He₂³⁺ at a bond length of 2.5, lowest πg state: a short moment bootstrap, with its complete proof

An electron moves around two fixed nuclei on the z axis: A, of charge 2, at z = −1.25, and B, of charge 2, at z = 1.25. Its distances are a from A and b from B. E is the lowest level with angular momentum 1 about the z axis that is odd in z. In atomic units, without the constant Coulomb energy between A and B,
  H = −∇²/2 + V, with V = −2/a − 2/b.
A large variational calculation gives a computed E, which guides the searches but is not used in the proofs. The task is to bound E from both sides without a basis set, by a proof that can be checked by hand.

Use the prolate spheroidal coordinates λ = 2(a + b)/5 and μ = 2(a − b)/5, and let p = λ² − μ², so that λ ≥ 1, −1 ≤ μ ≤ 1 and V = −16λ/(5p). The lowest state is unique and has no nodes beyond those that its symmetry forces, so it is χ times a function of λ and μ that is even in μ, where χ = (x + iy)z. As ∇²χ = 0, ∇²(χf) = χΔf, where Δf = ∇²f + 2∇χ·∇f/χ. Then
  |∇λ|² = 16(λ² − 1)/(25p), |∇μ|² = 16(1 − μ²)/(25p), ∇λ·∇μ = 0, Δλ = 96λ/(25p) − 32/(25λp), Δμ = 32/(25μp) − 96μ/(25p).

Let ψ be the lowest state, ⟨X⟩ the mean of X with weight |ψ|², and g = ∇ ln(ψ/χ). For any function f, ⟨f(H − E)⟩ = 0, which after integrating by parts reads
  ⟨f|g|²/2 + f(V − E) − Δf/4⟩ = 0.
For any vector field Y, integrating by parts gives
  ⟨Y·g + div Y/2⟩ = 0,
where div includes the weight |χ|², so that div(h∇v) = ∇h·∇v + hΔv. Here Y and ∇f must stay bounded near the charges, have no jumps, and grow at most like a power, so that no boundary term is left. The bootstrap keeps a few of these identities, forgets that they come from a wave function, and allows any probability distribution of the configuration and of g that satisfies them. The bound is the lowest energy of any allowed distribution. An identity that this distribution already satisfies can't improve it alone. One that it violates may not either, if other distributions tie with it. To prove a bound, add the identities with multipliers, so that f and Y become sums. Completing the square in g gives
  ⟨f(V − E) − Δf/4 + div Y/2 − |Y|²/(2f)⟩ ≤ 0, provided that f ≥ 0.
So if the function in these brackets is nowhere negative with E₀ in place of E, then (E − E₀)⟨f⟩ ≥ 0, and E ≥ E₀. “Proved” means that this was verified rigorously for all configurations by Bernstein subdivision. Proved bounds are rounded outwards, the window comes from the printed bounds, and its percentage is rounded up. Limits are for ε → 0⁺, and a vanishing probability can still add to a mean that is large there. The distributions are rounded, so they meet even the kept identities only to within about 3% of their terms.

Each round scans a list of 15 simple identities for single additions, taking each f with its matching Y. It also looks for groups, by adding all the identities up to some degree and, if they gain, dropping the least useful in turn. It sets aside additions that gain too little, are numerically doubtful, or would make more than 8 identities in all. Of the rest it keeps the one with the largest estimate of ln(old gap/new gap)/(n + 1), even if another has a better bound. Here n is the number of identities added, and the gap is to the computed E. Any other additions shown are picked afterwards, and only if their bounds are worse and don't nearly tie. The tests on the distributions also come afterwards, and play no part in the choice.

Start with (1) and (2):
  (1) f = 1: ⟨|g|²⟩/2 − 16⟨λ/p⟩/5 − E = 0.
  (2) Y = ∇λ: ⟨∇λ·g⟩ + 48⟨λ/p⟩/25 − 16⟨1/(λp)⟩/25 = 0.
With f = 1 and Y = 2.5∇λ, E ≥ −2 is proved.
The allowed distribution with the lowest energy is about this one (computed), which no wave function has:
  probability 1 at λ = 1/ε + 1, μ = 0 (far away, in the midplane), with g = −2.5∇λ
  probability 2.5ε at λ = 1 + ε, μ = 1 (at B), with g = −2.5∇λ

Round 1. Some of the candidate identities, tested on this distribution with E = −2:
  (3) Y = μ∇μ: ⟨μ∇μ·g⟩ + 24⟨1/p⟩/25 − 56⟨μ²/p⟩/25 = 0.
    Here the left side is 0 + 1.20 − 2.80 ≈ −1.60.
  (4) f = λ: ⟨λ|g|²⟩/2 + 8⟨1/(λp)⟩/25 − 24⟨λ/p⟩/25 − 16⟨λ²/p⟩/5 − E⟨λ⟩ = 0.
    Here the left side tends to +∞.
Adding identities to those kept so far would give (computed):
  (3) and (4): E ≥ −0.96
Keep (3) and (4). Leaving one of them out would give, for example (computed):
  (4) alone: E ≥ −1.19
  (3) alone: E ≥ −1.24
With none left out, the optimum is near f = 1 + 0.144λ and Y = 2.49∇λ − 0.553μ∇μ.
One more round was tried, but did not end in a better proved bound. The best bound proved along the way, by Bernstein subdivision, is E ≥ −0.961, with f = 1 + 0.14λ and Y = 2.48∇λ − 0.55μ∇μ.

For a short proof, settle for E₀ = −0.965. Try larger and larger scales for the multipliers, rounding them to whole numbers one at a time and optimizing the rest again. The shortest proof found has f = 20 + 3λ and Y = 50∇λ − 11μ∇μ. Then
  Δf = 96(3λ − 1/λ)/(25p)
  div Y = −16(100/λ + 33 − 300λ − 77μ²)/(25p)
  |Y|² = 1600(λ² − 1)/p + 1936μ²(1 − μ²)/(25p)
  U = f(V − E₀) − Δf/4 + div Y/2 = 0.04(−776/λ − 8(33 − 91λ + 30λ² − 77μ²) + 24.125p(20 + 3λ))/p
No term of f is negative, so it remains to show that 2fU ≥ |Y|². Multiply by D = 100λ(λ² − μ²), which is positive:
  2DU = −6208 − 2112λ + 5824λ² + 1940λ³ + 1068λμ² + 579λ⁴ − 579λ²μ²
  D|Y|² = −160000λ + 160000λ³ + 7744λμ² − 7744λμ⁴
  N = D(2fU − |Y|²) = −124160 + 99136λ + 110144λ² − 103728λ³ + 13616λμ² + 17400λ⁴ − 8376λ²μ² + 1737λ⁵ − 1737λ³μ² + 7744λμ⁴
Using the symmetry, put λ = 1 + v, with 0 ≤ μ ≤ 1 and v ≥ 0. Then
  N = 529 + 86525v + 3503μ² − 79270v² − 8347μ²v − 16758v³ + 7744μ⁴ − 13587μ²v² + 26085v⁴ + 7744μ⁴v − 1737μ²v³ + 1737v⁵
Rounding each coefficient down gives N ≥ Q, where
  Q = 529 + 86500v + 3500μ² − 79300v² − 8350μ²v − 16800v³ + 7740μ⁴ − 13600μ²v² + 26000v⁴ + 7740μ⁴v − 1740μ²v³ + 1730v⁵
    Its terms come closest to cancelling near v = 1.3, μ² = 1, so try simple squares, including some that are small there, and choose among them by linear programming:
    = 200(25v + μ² + 2μ²v)(4 − 3v)² + 500v²(9 − 7v)² + 5(280 + 207v)(2μ² − v²)² + 150v(4 − 5μ²)² + 50v(1 − μ²)(82 + 4v + 3μ² + 24v²) + 529 + 300μ² + 2140μ⁴ + 100v⁴ + 695v⁵
In the final forms, every term is a product of squares and of factors that are nonnegative in the allowed ranges, so N ≥ 0 everywhere, and E ≥ −0.965.

For an upper bound, try ψ = χP exp(−S), with S = αλ and P a polynomial. With the parameters optimized (computed), a constant polynomial gives −0.9165.
For one more term in it, seven candidates are tried. The best, and a few of those that do clearly worse, would give:
  μ²: −0.9196
  λ³: −0.9171
  λ²μ²: −0.9189
Keep μ².

Take S = 9λ/5 and P = 4 + μ². By the variational principle E ≤ ⟨WP² + |∇P|²/2⟩/⟨P²⟩, where ⟨X⟩ is now the mean of X with weight |χ|² exp(−2S). Here
  W = V + ΔS/2 − |∇S|²/2 = −8(90/λ − 81 − 20λ + 81λ²)/(625p)
  P² = 16 + 8μ² + μ⁴
  |∇P|²/2 = 32(μ² − μ⁴)/(25p)
The volume element times |χ|² is proportional to λ²μ²(1 − μ²)(λ² − 1)(λ² − μ²), with μ from 0 to 1 and λ from 1 to ∞. Every integrand is then a polynomial times exp(−kλ), and the integrals Aₙ of λⁿ exp(−kλ) obey Aₙ = A₀ + nAₙ₋₁/k.
With the exact means, ⟨P²⟩ ≈ 19.522 and ⟨WP² + |∇P|²/2⟩ ≈ −17.952, which proves E ≤ −0.9195.

Together, −0.965 ≤ E ≤ −0.9195, a window of 0.0455. The continuum for this symmetry starts at 0, so the state is bound, and the window is at most 5.0% of its binding energy.